Young-diagram inequalities for an SU(3) strip with three sites, two triangles and five hexagons per cell

For each n ∈ ℤ, the sites aₙ, bₙ and cₙ have three states (colours), P swaps two sites, and

H = Σₙ [P(aₙ, bₙ) + P(aₙ, aₙ₊₁) + P(bₙ, bₙ₊₁) + P(aₙ, bₙ₊₁) + P(bₙ, cₙ₊₁) + P(cₙ, aₙ₊₂)].

Bound the ground-state energy per cell, e, in exact rationals.

Bounds are rounded outwards (lower ones down, upper ones up), but values after ≈ are rounded to the nearest. The gap and percentages come from the printed bounds.

Averaged over n, let x = ⟨P(aₙ, bₙ)⟩, y = ⟨P(aₙ, aₙ₊₁) + P(bₙ, bₙ₊₁)⟩/2, z = ⟨P(aₙ, bₙ₊₁)⟩ and u = ⟨P(bₙ, cₙ₊₁) + P(cₙ, aₙ₊₂)⟩/2, so that e = x + 2y + z + 2u. A block here is two groups of sites, with one coupling inside each and one between them. The sum P(A) of all swaps in a group equals Σ(column − row) over the boxes of its Young diagram, which has at most three rows and is written by row lengths. The swaps across are P(A; B) = P(A ∪ B) − P(A) − P(B), and α⊗β → γ gives the diagrams of A, B and A ∪ B. A block's lowest level, averaged over its images under the lattice's symmetries, is a linear inequality on the means, and a linear program combines these.

Single bonds give x ≥ −1, y ≥ −1, z ≥ −1 and u ≥ −1, so e ≥ −1 − 2 − 1 − 2 = −6. Such blocks of three gain nothing in x, y, z and u alone.

Blocks of four sites:
- P(a₁, b₂; b₁, a₂) is least for [11]⊗[2] → [211], at −2 + 1 − 1 = −2, tied with [2]⊗[11] → [211] and [2]⊗[2] → [22], so x + y ≥ −1 (the last optimum had −2).
- P(a₁, b₃; a₂, b₂) is least for [11]⊗[2] → [211], at −2 + 1 − 1 = −2, tied with [2]⊗[11] → [211] and [2]⊗[2] → [22], so y + z ≥ −1 (was −2).
Then e = (x + y) + (y + z) + 2u ≥ −1 − 1 − 2 = −4. An optimal point is x = −1/2, y = −1/2, z = −1/2, u = −1.

Blocks of five sites:
- P(a₁, b₁, a₂, c₃; b₂) is least for [22]⊗[1] → [221], at −2 − 0 = −2, tied with [31]⊗[1] → [311], so x + y + z + u ≥ −2 (was −5/2).
- P(b₁, a₂, b₃, c₃; b₂) is least for [22]⊗[1] → [221], at −2 − 0 = −2, tied with [31]⊗[1] → [311], so x + 2y + u ≥ −2 (was −5/2).
- P(a₁, b₁, b₃, c₃; b₂) is least for [22]⊗[1] → [221], at −2 − 0 = −2, tied with [31]⊗[1] → [311], so 2y + z + u ≥ −2 (was −5/2).
Then e = (2/3)(x + y + z + u) + (1/3)(x + 2y + u) + (1/3)(2y + z + u) + (2/3)u ≥ −4/3 − 2/3 − 2/3 − 2/3 = −10/3 ≈ −3.3333. An optimal point is x = −1/3, y = −1/3, z = −1/3, u = −1.

Blocks of six sites:
- P(a₁, b₁, a₂, b₃, c₃; b₂) is least for [32]⊗[1] → [321], at 0 − 2 = −2, tied with [41]⊗[1] → [411], so x + 2y + z + u ≥ −2 (was −7/3).
Then e = (x + 2y + z + u) + u ≥ −2 − 1 = −3. An optimal point is x = 0, y = 0, z = −1, u = −1.

All two-group blocks of up to six among nine consecutive sites (ordered a₁, b₁, c₁, a₂, …), with 16 unknowns, stay at −3.

From above, take products of antisymmetrized blocks. A swap is −1 inside one, and between blocks its mean is the chance of equal colours. Periods of 1, 2, 3 and 4 cells were searched.
- Single sites, repeated every three cells: give colour 1 to a₁, b₃, c₃, colour 2 to b₁, c₁, a₂ and colour 3 to b₂, c₂, a₃. Then x = 0, y = 0, z = 0 and u = 0, so e ≤ 0.
- Pairs, repeated every three cells: antisymmetrize b₁c₂ in colours {1, 2}, c₁a₃ in colours {1, 2} and a₂b₂ in colours {1, 2}; give colour 3 to a₁, b₃, c₃. Then x = (2×0 − 1)/3 = −1/3, y = (4×0 + 2×1/2)/6 = 1/6, z = (2×0 + 1/2)/3 = 1/6 and u = (−2×1 + 4×0)/6 = −1/3, so e ≤ −1/2 = −0.5.
- Up to three sites, repeated every four cells: antisymmetrize b₁c₂ in colours {1, 2}, a₂b₂b₃ in a singlet, a₃a₄b₄ in a singlet and c₃a₅ in colours {1, 3}; give colour 1 to c₁, c₄. Then x = (1/4 − 2×1 + 1/3)/4 = −17/48, y = (6×1/3 − 2×1)/8 = 0, z = (2×1/3 − 2×1)/4 = −1/3 and u = (−2×1 + 6×1/3)/8 = 0, so e ≤ −11/16 = −0.6875.

Numerically, weighted clusters of 9 sites certify e ≥ −2.887 (0.6 s for the best cluster tried), and a matrix-product state of bond dimension 32 certifies e ≤ −1.761 (7 s). The gap between the rational bounds −3 and −11/16 is 2.31, about 61% of the best upper bound's depth below the infinite-temperature energy of 2.

The matrix-product state has x = −0.487, y = −0.176, z = −0.123 and u = −0.400 (uncertified).

With coupling J on the u bonds, e = x + 2y + z + 2Ju. The inequalities above give:

J | optimal x, y, z, u | e ≥
0 to 1/2 | −4/5, −1/5, −4/5, 0 | −2
1/2 to 4 | 0, 0, −1, −1 | −1 − 2J